Four electrons on a sphere

Four electrons move on a continuous sphere of radius R = 0.5 bohr. In units of R and ħ²/mR², and with angular momenta l, H = Σ½lᵢ² + ΣV over six pairs, with V = 0.5/r along the chord r. E is the lowest level of symmetry ¹Sᵉ.

Bounds are rounded outwards (lower ones down, upper ones up). Gaps come from the printed numbers.

Shells l = 0, 1, 2, 3, … have energies 0, 1, 3, 6, … This symmetry first occurs in the configuration s²p², and has 1, 1, 1, 1, 3, 2, 3, … multiplets at kinetic energies 2, 4, 5, 6, 8, 10, 12, … So r ≤ 2 gives E ≥ 2 + 6 × 0.25 = 3.5.

In Legendre polynomials 1/r = ΣPₖ and r = 4/3 − (4/5)P₁ − (4/21)P₂ − … By exchange symmetry and angular momentum J, that state and the first of some other symmetries have these numbers of pairs.
pair | J | ⟨1/r⟩ = ⟨P₀⟩ + ⟨P₁⟩ + … | ⟨r⟩ | ¹Sᵉ | ³Pᵉ | ¹Dᵉ | ⁵S°
s², symmetric | 0 | 1 | 4/3 | 1 | 1 | 1 | 0
sp, antisymmetric | 1 | 1 − 1/3 = 2/3 | 8/5 | 3 | 3 | 3 | 3
sp, symmetric | 1 | 1 + 1/3 = 4/3 | 16/15 | 1 | 1 | 1 | 0
p², antisymmetric | 1 | 1 + 0 − 1/5 = 4/5 | 48/35 | 0 | 1 | 0 | 3
p², symmetric | 0 | 1 + 0 + 2/5 = 7/5 | 44/35 | 1 | 0 | 0 | 0
p², symmetric | 2 | 1 + 0 + 1/25 = 26/25 | 232/175 | 0 | 0 | 1 | 0
For ¹Sᵉ, first order is 2 + 0.5 × (1.0000 + 2.0000 + 1.3333 + 1.4000), so E ≤ 4.867. Bazley's V ≥ Π(ΠV⁻¹Π)⁻¹Π, with Π projecting on this configuration, puts 1/⟨r⟩ for ⟨1/r⟩, giving 2 + 0.5 × (0.7500 + 1.8750 + 0.9375 + 0.7955) ≈ 4.179, but the untouched levels start at 4, so only that much is proved.

Projecting V + c on all products under a kinetic cut leaves the others above cut − 6c. For example 1/(V + 3.7) ≈ 0.241 − 0.0227P₁ − 0.0184P₂ − 0.0154P₃ − … Against Rayleigh–Ritz there, relative to the Coulomb shift 2.74:
cut | multiplets | c | lower | upper | gap | time
8 | 4 | 0.5 | 4.541 | 4.769 | 8.3% | 50 ms
13 | 12 | 1.3 | 4.620 | 4.746 | 4.6% | 0.13 s
19 | 28 | 2.3 | 4.647 | 4.741 | 3.4% | 0.38 s
27 | 60 | 3.7 | 4.669 | 4.736 | 2.4% | 3.4 s
At the last cut c = 0 would give 4.615. Altogether 4.669 ≤ E ≤ 4.736. In the trial state's main configurations, the projected (and trial) state has weight 0.973 (0.965) in s²p², 0.018 (0.021) in p⁴, 0.007 (0.009) in s²d², 0.001 (0.001) in spdf and 0.001 (0.001) in sp²d, and its pairs average P₁ ≈ −0.147 (−0.150), P₂ ≈ 0.048 (0.043) and P₃ ≈ −0.013 (−0.016).

The same method encloses those other symmetries' lowest levels.
symmetry | first in | first order | lowest level | against E
³Pᵉ | s²p² | 2 + 0.5 × (1.0000 + 2.0000 + 1.3333 + 0.8000) ≈ 4.567 | [4.441, 4.486] | 0.183 to 0.295 below
¹Dᵉ | s²p² | 2 + 0.5 × (1.0000 + 2.0000 + 1.3333 + 1.0400) ≈ 4.687 | [4.534, 4.586] | 0.083 to 0.202 below
⁵S° | sp³ | 3 + 0.5 × (2.0000 + 2.4000) ≈ 5.200 | [5.1839, 5.1858] | 0.4479 to 0.5168 above